The occupation of 3a″ in HNS from energy bounds alone

HNS lies in the yz plane, with z pointing from N to S and H on the +y side. It has N–H = 1.04 Å, N–S = 1.58 Å and ∠HNS = 109°. Ĥ is the Coulomb Hamiltonian of 8 electrons (16 more are frozen) in 8 orbitals: 8a′² 9a′² 2a″² 10a′² of Hartree–Fock (RHF) in cc-pVDZ, and the span of their 4 most occupied MP2 natural virtuals. Its rounded integrals define a finite-basis problem, not the continuum one. Energies are in mEh, with totals counted from E(RHF) = −452.482 Eh. The Fock levels are 8a′ −630 (49% on N), 9a′ −531 (61% on N), 2a″ −464 (51% on S), 10a′ −348 (80% on S), 3a″ 87 (52% on N), 11a′ 422 (60% on S), 12a′ 710 and 13a′ 881. Percentages are uncertified weights of orbitals on atoms and, below, of vectors in excitations i → a of the RHF determinant (only the largest are listed).

ψ is the lowest of 924 ¹A′ states (in Cs), and A is the occupation of 3a″, the number of electrons in that orbital. Operators are projected on these states. Enclose ⟨A⟩ in ψ from the concavity of the lowest energy of Ĥ + λA, using a sharp floor under the second level and these trial states, found anew at each λ in fixed orbitals: configuration interaction truncated by excitation rank. Bounds are rounded outwards. Widths are taken from the printed bounds; other table entries, intermediate steps and diagnostics use unrounded values.

As exceptions, the worked example's bounds on ⟨A⟩, its δ, each λ* and ratios quoted in the text come from the printed numbers. The Ritz bound U is rounded up, and Temple's L down.

The RHF value is 0. A's spectrum lies between A₋ = 0 and A₊ = 2. With ψ as a trial state, the lowest ¹A′ level of Ĥ + λA obeys E₀(λ) ≤ E₀(0) + λ⟨A⟩. So ⟨A⟩ is enclosed by a Ritz bound U ≥ E₀(0) and Temple's L = E − σ²/(β − E) ≤ E₀(±λ), where E and σ are a trial state's mean energy and spread. β is the second level (at λ = 0, 73% 10a′² → 3a″²) rounded down, and is proved by an untimed Cholesky factorization after lifting the lowest state. λ is in mEh.

CISDTQ5 (837 functions) has U = −99.50. At λ = 100, L = −91.341 − 16.616²/(312 + 91.341) ≈ −92.03, so ⟨A⟩ ≥ (−92.03 + 99.50)/100 ≈ 0.07. At λ = −50, L = −105.476 − 19.865²/(32 + 105.476) ≈ −108.35, so ⟨A⟩ ≤ (−99.50 + 108.35)/50 ≈ 0.18.
λ | E | σ | β | L | ⟨A⟩
−200 | −268.34 | 8.35 | −143 | −268.90 | ≤ 0.85
−100 | −114.58 | 21.3 | −66 | −123.89 | ≤ 0.25
−50 | −105.48 | 19.9 | 32 | −108.35 | ≤ 0.18
−20 | −101.67 | 19.1 | 92 | −103.55 | ≤ 0.21
−10 | −100.56 | 18.8 | 112 | −102.23 | ≤ 0.28
0 | −99.50 | 18.6 | 132 | −101.00 | –
20 | −97.56 | 18.1 | 172 | −98.78 | ≥ 0.03
50 | −94.97 | 17.5 | 231 | −95.92 | ≥ 0.07
100 | −91.34 | 16.6 | 312 | −92.03 | ≥ 0.07
200 | −85.75 | 15.2 | 325 | −86.32 | ≥ 0.06
500 | −75.45 | 12.5 | 339 | −75.83 | ≥ 0.04

Summed over excited states, the uncertified curvature −E₀″(0) is χ = 2×0.0790²/232 (73% 10a′² → 3a″²) + 2×0.153²/512 (31% 9a′² → 3a″²) + 2×0.232²/543 (42% 2a″² → 3a″²) + 2×0.149²/585 (40% 9a′² → 3a″²) + … ≈ 0.000557. If the uncertainty δ = U − L(0) = 1.50 and χ stayed constant, ±λ would give a width of 2δ/λ + χλ, which is least, 0.082, at λ* = √(3.00/0.000557) ≈ 73. Of the actual 0.11, rounding aside, about 60% comes from the errors of L, 37% from curvature and the rest from the error of U.

For each trial space, trying round λ in a range set by λ*, the excitation gap and A's spread, and with the width in units of 0.103, the distance from RHF's 0 to the uncertified true 0.103:
trial | dimension | ms each | δ | λ* | best λ tried | lower | upper | width
RHF | 1 | <0.1 | 1200 | 2100 | 1000, −20 | A₋ | A₊ | 19
CISD | 87 | 0.6 | 75 | 520 | ±1000 | 0.0 | A₊ | 19
CISDT | 299 | 4 | 68 | 490 | 1000, −500 | 0.0 | 1.8 | 17
CISDTQ | 625 | 21 | 2.4 | 93 | 100, −50 | 0.07 | 0.22 | 1.5
CISDTQ5 | 837 | 51 | 1.5 | 73 | 100, −50 | 0.07 | 0.18 | 1.1
CISDTQ56 | 913 | 69 | 0.016 | 7.6 | ±10 | 0.0986 | 0.1074 | 0.085

From CISDTQ5 to CISDTQ56, δ shrinks 94-fold and the width 12-fold. The largest changes of occupation from RHF are 8a′ −0.019, 9a′ −0.026, 2a″ −0.094, 3a″ +0.103 and 11a′ +0.029 (uncertified).

Varying N–S, with new orbitals but λ kept near its best value above, CISDTQ56 gives:
N–S | RHF value | β − U | δ | λ | lower | upper
1.40 Å | 0 | 285 | 0.0052 | ±5 | 0.0640 | 0.0676
1.58 Å | 0 | 232 | 0.016 | ±10 | 0.0986 | 0.1074
1.80 Å | 0 | 187 | 0.045 | ±10 | 0.162 | 0.184
2.10 Å | 0 | 173 | 0.090 | ±10 | 0.293 | 0.338

So ⟨A⟩ rises at each step from 1.40 Å to 2.10 Å.